Lower bounds from smaller clusters, for t t π⁻ μ⁻

Four point charges move in continuous three-dimensional space, with H = Σ pᵢ²/2mᵢ + Σᵢ<ⱼ qᵢqⱼ/rᵢⱼ and ħ = 1. Particles 1 to 4 are t, t, π⁻, μ⁻, with charges +1, +1, −1, −1 and masses 26.58, 26.58, 1.321, 1 in muon masses, so that energies are in muonic hartree. Only Coulomb forces act, and nothing decays. E is the bottom of the spectrum, at zero total momentum, with identical particles symmetric in space. Labels such as 13 name groups of particles. Bound E by splitting H.

Bounds are rounded outwards (lower ones down, upper ones up). Gaps, and percentages of them, come from the printed numbers.

If H is split into pieces, E is at least the sum of their ground energies. An attraction −g/r with kinetic energy νk²/2, where the momentum k is conjugate to the separation, has the ground energy −g²/(2ν). An isolated pair has ν = 1/mᵢ + 1/mⱼ:
attracting pairs | g | ν | energy alone
13, 23 | 1 | 1/26.58 + 1/1.321 | −0.6292
14, 24 | 1 | 1/26.58 + 1 | −0.4819

Drop the repulsions (12, 34) and divide each particle's kinetic energy equally among its attractions. Rounded down, the pairs get ν₁₃ = ν₂₃ = 0.3973; ν₁₄ = ν₂₄ = 0.5188, so E ≥ −½[2 × 1/0.3973 + 2 × 1/0.5188] ≥ −4.4446. Better, particle 1 gives all to 13; 2 gives all to 23; 3 gives 0.5 to 13 and 0.5 to 23; 4 gives 0.5 to 14 and 0.5 to 24. Then ν₁₃ = ν₂₃ = 0.4161; ν₁₄ = ν₂₄ = 0.5, and E ≥ −½[2 × 1/0.4161 + 2 × 1/0.5] ≥ −4.4033.

At zero total momentum p₁ can be eliminated, and any combination Σcₙpₙ with cⱼ − cᵢ = 1 (and c₁ = 0) is conjugate to the separation of i and j. A semidefinite program picks
k₁₃ = 0.222p₂ + p₃ + 0.122p₄, ν₁₃ = 0.488
k₁₄ = 0.151p₂ + 0.083p₃ + p₄, ν₁₄ = 0.593
k₂₃ = −0.222p₂ + 0.778p₃ − 0.099p₄, ν₂₃ = 0.488
k₂₄ = −0.151p₂ − 0.067p₃ + 0.849p₄, ν₂₄ = 0.593
To three decimals, Σνk² is 0.075p₂² + 0.79p₃² + 1.032p₄² + 0.075p₂·p₃ + 0.075p₂·p₄ + 0.075p₃·p₄, and twice the kinetic energy is 0.075p₂² + 0.795p₃² + 1.038p₄² + 0.075p₂·p₃ + 0.075p₂·p₄ + 0.075p₃·p₄. Unrounded, the latter minus the former is positive semidefinite. So E ≥ −½[2 × 1/0.488 + 2 × 1/0.593] ≥ −3.7356.

A triple can also keep part of a repulsion. Each takes a positive part of the kinetic form, which fixes its three ν (rounded here, with their shares of the isolated values; the rest of each is spent in triples that lack that pair). Its energy is at least inf (hφ)/φ for its Hamiltonian h and any φ > 0 (Barta). Here log φ is a polynomial of 255 terms in compactified distances, and Bernstein expansions verify the infimum. With optimized shares:
134 (and likewise 234): potential −0.43/r₁₃ − 0.49/r₁₄ + 0.5/r₃₄, with ν₁₃ = 0.2433 (31%), ν₁₄ = 0.3147 (30%), ν₃₄ = 0.2822 (16%). Its pair 14 alone would have −0.3815, and the triple is above −0.38622.
123: potential −0.57/r₁₃ − 0.57/r₂₃ + 0.6/r₁₂, with ν₁₃ = 0.4379 (55%), ν₂₃ = 0.4379 (55%), ν₁₂ = 0.0013 (1.7%). Its pair 13 alone would have −0.3710, and the triple is above −0.42372.
124: potential −0.51/r₁₄ − 0.51/r₂₄ + 0.4/r₁₂, with ν₁₄ = 0.5424 (52%), ν₂₄ = 0.5424 (52%), ν₁₂ < 0.0001. Its pair 14 alone would have −0.2398, and the triple is above −0.34886.
So E ≥ −2 × 0.38622 − 0.42372 − 0.34886 ≥ −1.5451.

Alternatively, keep all six forces. At each distance R of its nuclei, a hydrogen molecule's electrons lie above the clamped curve W(R), which includes 1/R and is bounded below separately. Let −ε(s) be the resulting lower bound on the nuclear motion sk²/2 + W, so that ε(0) = 1.1746. Let 3 and 4 play the molecule's electrons, with an inverse mass of at least a = 0.757, and keep only the relative motion of 1 and 2, whose inverse masses, rounded down, add up to ν = 0.07524. Scaling gives s = ν/a ≥ 0.099, and E ≥ −ε/a = −1.0897/0.757 ≥ −1.4395. Better, give a share θ of the whole potential to this molecule, with a = 0.757, and the rest to a second, of opposite charges, in which 1 and 2 play the electrons, with inverse mass b = 0.02248. What is left lets the nuclei vibrate with s = (0.07524 − 2b)/a ≥ 0.04 and (1.757 − 2a)/b ≥ 10. So E ≥ −1.1181θ²/a − 1.0118(1 − θ)²/b, whose maximum, near θ = 0.968, is at least −1.4301. The value ε = 1.0118 isn't set by the well, but is all that is proved about W beyond R = 170.

From above, 200 correlated Gaussians give E ≤ −1.2242, in ball arithmetic. Relative to that energy:
pieces | E ≥ | gap | seconds
pairs, equal shares | −4.4446 | 263% | –
pairs, tuned shares | −4.4033 | 260% | –
pairs, mixed momenta | −3.7356 | 205% | 0.02
triples | −1.5451 | 26% | 69
one hydrogen molecule | −1.4395 | 18% | –
two hydrogen molecules | −1.4301 | 17% | –
Thus −1.4301 ≤ E ≤ −1.2242, from the row for two hydrogen molecules. Triples close 87% of the gap that pairs leave.

The rest is uncertified. The triples' own trial energies add up to −1.5260, so up to about 6.0% of their gap comes from bounding them, and the rest from the splitting. With the repulsions dropped, the best triples would give about −3.56. In the Gaussian state the repulsion is 0.677 (12) and 0.577 (34), or 50% of the pairs' gap of 2.5114. Each triple's mean in that state exceeds its bound. The last column is the loss, relative to |E|, of the best splitting without that triple and its copies.
triple | mean | excess, over all copies | loss without it
134 (×2) | −0.26488 | 0.24268 | 36%
123 | −0.38866 | 0.03506 | 51%
124 | −0.30586 | 0.04300 | 29%

The relaxations' optimal ⟨1/r⟩, beside the Gaussian state's:
pairs | coupling | pairs' optimum | triples' optimum | Gaussians
12 | +1 | dropped | 0.60 | 0.677
13, 23 | −1 | 2.05 | 1.1 | 1.02
14, 24 | −1 | 1.69 | 0.90 | 0.831
34 | +1 | dropped | 0.26 | 0.577